Relaxation rate of a birth–death process with saturable gain

A count n = 0, 1, 2, … rises by one at rate b(n) = 0.1n(n − 1) + 8(n + 1)/(n + 5) (pairwise autocatalysis + saturable gain) and falls by one at rate d(n) = 0.25n(n − 1) + 4n²/(n² + 4) (pairwise competition + sigmoidal predation). Bound the generator's gap Δ, with no cut-off on n.

Bounds are rounded outwards (lower ones down, upper ones up), and the constant B in Hardy's inequality is rounded up. Percentages come from the printed bounds.

For any observable f, the differences f(n+1) − f(n) decay under a tridiagonal matrix whose row n is −d(n), a(n) = b(n) + d(n+1), −b(n+1). Constants drop out, so its lowest level is Δ. A positive trial vector with successive ratios v(n) gives Chen's Barta-type bound Δ ≥ inf κ(n), κ = a(n) − d(n)/v(n−1) − b(n+1)v(n).
With v = 1, κ = (3n⁷ + 39n⁶ + 183n⁵ + 181n⁴ + 814n³ + 2180n² + 10600n − 1600)/[10(n + 6)(n + 5)(n² + 2n + 5)(n² + 4)], and runs −4/15, 31/42, 0.798, 0.886, 1.09, 1.36, …. Its least value is at n = 0, and gives no bound.

From π(n+1)/π(n) = b(n)/d(n+1), the equilibrium π runs 0.096, 0.193, 0.205, 0.175, 0.130, 0.087, 0.053, 0.030, 0.016, 0.0083, 0.0041, …, with median 3. Hardy's inequality gives Δ ≥ 1/(4B), where B is the largest product of a tail's probability and the resistance Σ1/(πb) between it and the median. From the unrounded π, the largest on each side are 0.289 × 3.29 for n ≤ 1 and 0.202 × 2.61 for n ≥ 5. So Δ ≥ 1/(4 × 0.951) ≥ 0.262.

To force κ ≥ x, take p(n) = b(n+1)v(n) from the pivots p(n) = a(n) − x − b(n)d(n)/p(n−1). Long values of b, d and a are shown to five digits, but used unrounded:
n | b | d | a | p at x = 0.92, rounded down | at 0.93, up
0 | 1.6 | 0 | 2.4 | 1.48 | 1.47
1 | 8/3 | 0.8 | 31/6 | 2.805 | 2.786
2 | 127/35 | 2.5 | 7187/910 | 3.743 | 3.712
3 | 4.6 | 111/26 | 10.8 | 4.633 | 4.58
4 | 254/45 | 6.2 | 14.093 | 5.619 | 5.522
5 | 6.8 | 245/29 | 17.9 | 6.756 | 6.567
6 | 89/11 | 11.1 | 22.289 | 8.075 | 7.684
7 | 143/15 | 1505/106 | 6961/255 | 9.615 | 8.753
8 | 724/65 | 302/17 | 7282/221 | 11.45 | 9.415
9 | 452/35 | 1854/85 | 39.260 | 13.73 | 8.412
10 | 223/15 | 685/26 | 46.239 | 16.79 | −1.253
11 | 17 | 31.372 | 1994/37 | 21.2 | –
12 | 1642/85 | 1365/37 | 62.225 | – | –
As p(11) ≥ b(12), continue with v = 1. Then κ(12 + j) − 0.92 ≥ (15j⁷ + 1409j⁶ + 56405j⁵ + 1246159j⁴ + 16397460j³ + 128425816j² + 554026720j + 1015020016)/[50(j + 17)(j + 18)(j² + 26j + 173)(j² + 24j + 148)] ≥ 0, so Δ ≥ 0.92. The pivot −1.253 shows that a finite block has a level at or below 0.93, so Δ ≤ 0.93.

The same two tests, with x optimized:
pivots kept | tail v | Δ ≥ | Δ ≤ | width over the best upper bound | seconds
3 | 1 | 0.606 | 1.47 | 94% | 0.3
6 | 1 | 0.828 | 1.07 | 26% | 0.3
9 | 1 | 0.910 | 0.949 | 4.2% | 0.3
11 | 1 | 0.9200 | 0.9294 | 1.0% | 0.3
14 | 1 | 0.92229 | 0.92322 | 0.10% | 0.3
17 | 1 | 0.922463 | 0.922541 | 0.0085% | 0.3
20 | 1 | 0.922475 | 0.922482 | <0.001% | 0.3

So 0.922475 ≤ Δ ≤ 0.922482, a width of under 0.001% of the upper bound. Hardy reaches 28% of that bound. The test function n has ⟨b⟩/Var n ≈ 4.67/4.45, about 1.14 times that bound (uncertified).